A ring of 12 squares around 2/5 of a flux quantum

A B C D ·
E ○ ○ F G
H I J K L

A flux f = 2/5 threads the hole ○, and the lettered unit squares are field-free, with Neumann walls. Bound the lowest eigenvalue λ₁ of the continuum magnetic Laplacian.

Bounds, including those on the difference between two levels, are rounded outwards (lower ones down, upper ones up). Gaps and that difference come from the printed bounds.

For an upper bound, let ψ have constant modulus, and let its phase change only across the strips from the hole to the outside: B, C, E, I and J of length 1; FG of length 2. They add like resistors, to Σ1/length = 11/2, so λ₁ ≤ (4π/5)²/(12×11/2) ≤ 0.0958.

From below, split ψ into its means on the squares and a remainder, which costs at least π². That gives 1/λ₁ ≤ 1/a + 1/π², where a is the lowest level of the squares' graph Laplacian, with the phase 4π/5 on HI. Less 0.0513, that matrix has these Gaussian pivots:

square | neighbours | diagonal | pivot
A | B E | 1.9487 | 1.949
B | A C | 1.9487 | 1.436
C | B D | 1.9487 | 1.252
D | C F | 1.9487 | 1.150
E | A H | 1.9487 | 1.079
F | D G K | 2.9487 | 2.022
G | F L | 1.9487 | 1.454
H | E I | 1.9487 | 0.987
I | H J | 1.9487 | 0.936
J | I K | 1.9487 | 0.880
K | F J L | 2.9487 | 1.373
L | G K | 1.9487 | 0.00050

All 12 are positive, so a > 0.0513 and λ₁ ≥ 0.0510. On Crouzeix–Raviart triangles of diameter h:

h | edges | Liu's bound | linear Ritz | gap/Ritz | time
1 | 83 | 0.0568 | 0.0699 | 19% | 20 ms
1/2 | 310 | 0.0600 | 0.0652 | 8.0% | 30 ms
1/4 | 1196 | 0.0614 | 0.0635 | 3.3% | 60 ms
1/8 | 4696 | 0.06201 | 0.06282 | 1.3% | 0.2 s

Given Liu's bound on a higher level, Lehmann–Goerisch with quartic elements encloses two.

f | graph bound | given | λ₁ | λ₂ | strips' bound
1/12 | 0.00233 | λ₃ ≥ 0.534 | 0.002852 to 0.002853 | 0.2992 to 0.2993 | π²/2376 ≤ 0.00416
1/6 | 0.00931 | λ₃ ≥ 0.577 | 0.01136 to 0.01137 | 0.2643 to 0.2644 | π²/594 ≤ 0.0167
1/4 | 0.0207 | λ₃ ≥ 0.629 | 0.02536 to 0.02537 | 0.2231 to 0.2232 | π²/264 ≤ 0.0374
1/3 | 0.0363 | λ₃ ≥ 0.68 | 0.04442 to 0.04443 | 0.1823 to 0.1824 | 2π²/297 ≤ 0.0665
2/5 | 0.0510 | λ₃ ≥ 0.714 | 0.06240 to 0.06241 | 0.1526 to 0.1527 | 8π²/825 ≤ 0.0958
5/12 | 0.0547 | λ₃ ≥ 0.721 | 0.06701 to 0.06702 | 0.1460 to 0.1461 | 25π²/2376 ≤ 0.104
1/2 | 0.0676 | λ₃ ≥ 0.737 | 0.08250 to 0.08252 | 0.1258 to 0.1259 | π²/66 ≤ 0.150

At f = 1/2 they avoid crossing by 0.0432 to 0.0434, and the lower quartic state has these probabilities, in percent and uncertified:

 0.5  2.7  7.3 11.8    ·
 0.2    ○    ○ 14.1 16.2
 1.7  4.8  9.8 14.3 16.6